Temple and Schur bounds for Fe₃ as a sulfide-bridged triangle

All 3 sites are Fe³⁺ (s = 5/2). H = Σ J Sᵢ·Sⱼ over 3 bonds (model values, cm⁻¹):
J = 330 on 1–2
J = 300 on 1–3
J = 250 on 2–3
Bound E(S), the lowest energy of total spin S, and find the ground state's spin.

Bounds are rounded outwards (lower ones down, upper ones up), and the squared elements w and the terms of Schur's sum are rounded up. Errors and differences come from the printed numbers.

With S(…) summing spins, H is H₀ = 250 S₂·S₃ + 300 S₁·S(2,3) plus V = 30 S₁·S₂. If S(2,3) has spin a, H₀ has Kambe's levels ε = −25 a(a+1) + 150 S(S+1) − 3500. Also 30 S₁·S₂ ≥ −30×(5/2)×(5/2 + 1) = −262.5.

By Weyl, a sector's nth level is at least its nth ε − 262.5; ρ is this bound for n = 2. Its first Kambe state has ⟨H⟩ = η ≥ E, where each bond of V adds J × projection factors × the dot product of the groups it joins. V's squared elements w to other states follow from 6j symbols, and only nonzero ones are listed. Temple gives E ≥ η − Σw/(ρ − η) if η < ρ. The Schur complement gives E ≥ L if L < ρ and Σ w/(ε − 262.5 − L) ≤ η − L.

S = 3/2, 4 multiplets: a = 4 at ε = −3437.5, 3 at −3237.5, 2 at −3087.5, 1 at −2987.5.
  η = −3437.5 + 30×(1/2)×(−25/2) = −3625, and ρ = −3500.
  To a = 3 at −3237.5: w = 30²×75/28 < 2410.8
  Temple: E ≥ −3625 − 2410.8/125 ≥ −3644.29.
  Schur: L = −3641.98 works, as 2410.8/141.98 ≤ 16.9799 ≤ 16.98.

S = 1/2, 2 multiplets: a = 3 at ε = −3687.5, 2 at −3537.5.
  η = −3687.5 + 30×(1/2)×(−10) = −3837.5, and ρ = −3800.
  To a = 2 at −3537.5: w = 30²×27/16 < 1519
  Temple: E ≥ −3837.5 − 1519/37.5 ≥ −3878.01.
  Schur: L = −3862 works, as 1519/62 ≤ 24.5 ≤ 24.5.

Diagonalization certifies −3634.3774 ≤ E(3/2) ≤ −3634.3773. Errors from that upper end, relative to η − E ≈ −3625 + 3634.3773 = 9.3773, with Schur and Ritz keeping the lowest Kambe states exactly:
  Weyl: ≥ −3700 (700%)
  Temple: ≥ −3644.29 (106%)
  1 state: ≥ −3641.98 (81%), ≤ −3625 (100%)
  2 states: ≥ −3634.64 (2.8%), ≤ −3633.96 (4.5%)
  3 states: ≥ −3634.3841 (0.073%), ≤ −3634.365 (0.13%)
Second-order perturbation theory, −3625 − 2410.8/200 ≈ −3637.05, is too low by 29% of η − E.

For other spins Weyl gives E(5/2) ≥ −3200 from a = 5, E(7/2) ≥ −2150 from a = 5, E(9/2) ≥ −800 from a = 5, and no less for the rest. So S = 1/2 is lowest, by between −3634.3774 + 3837.5 = 203.1226 and −3634.3773 + 3862 = 227.6227 cm⁻¹.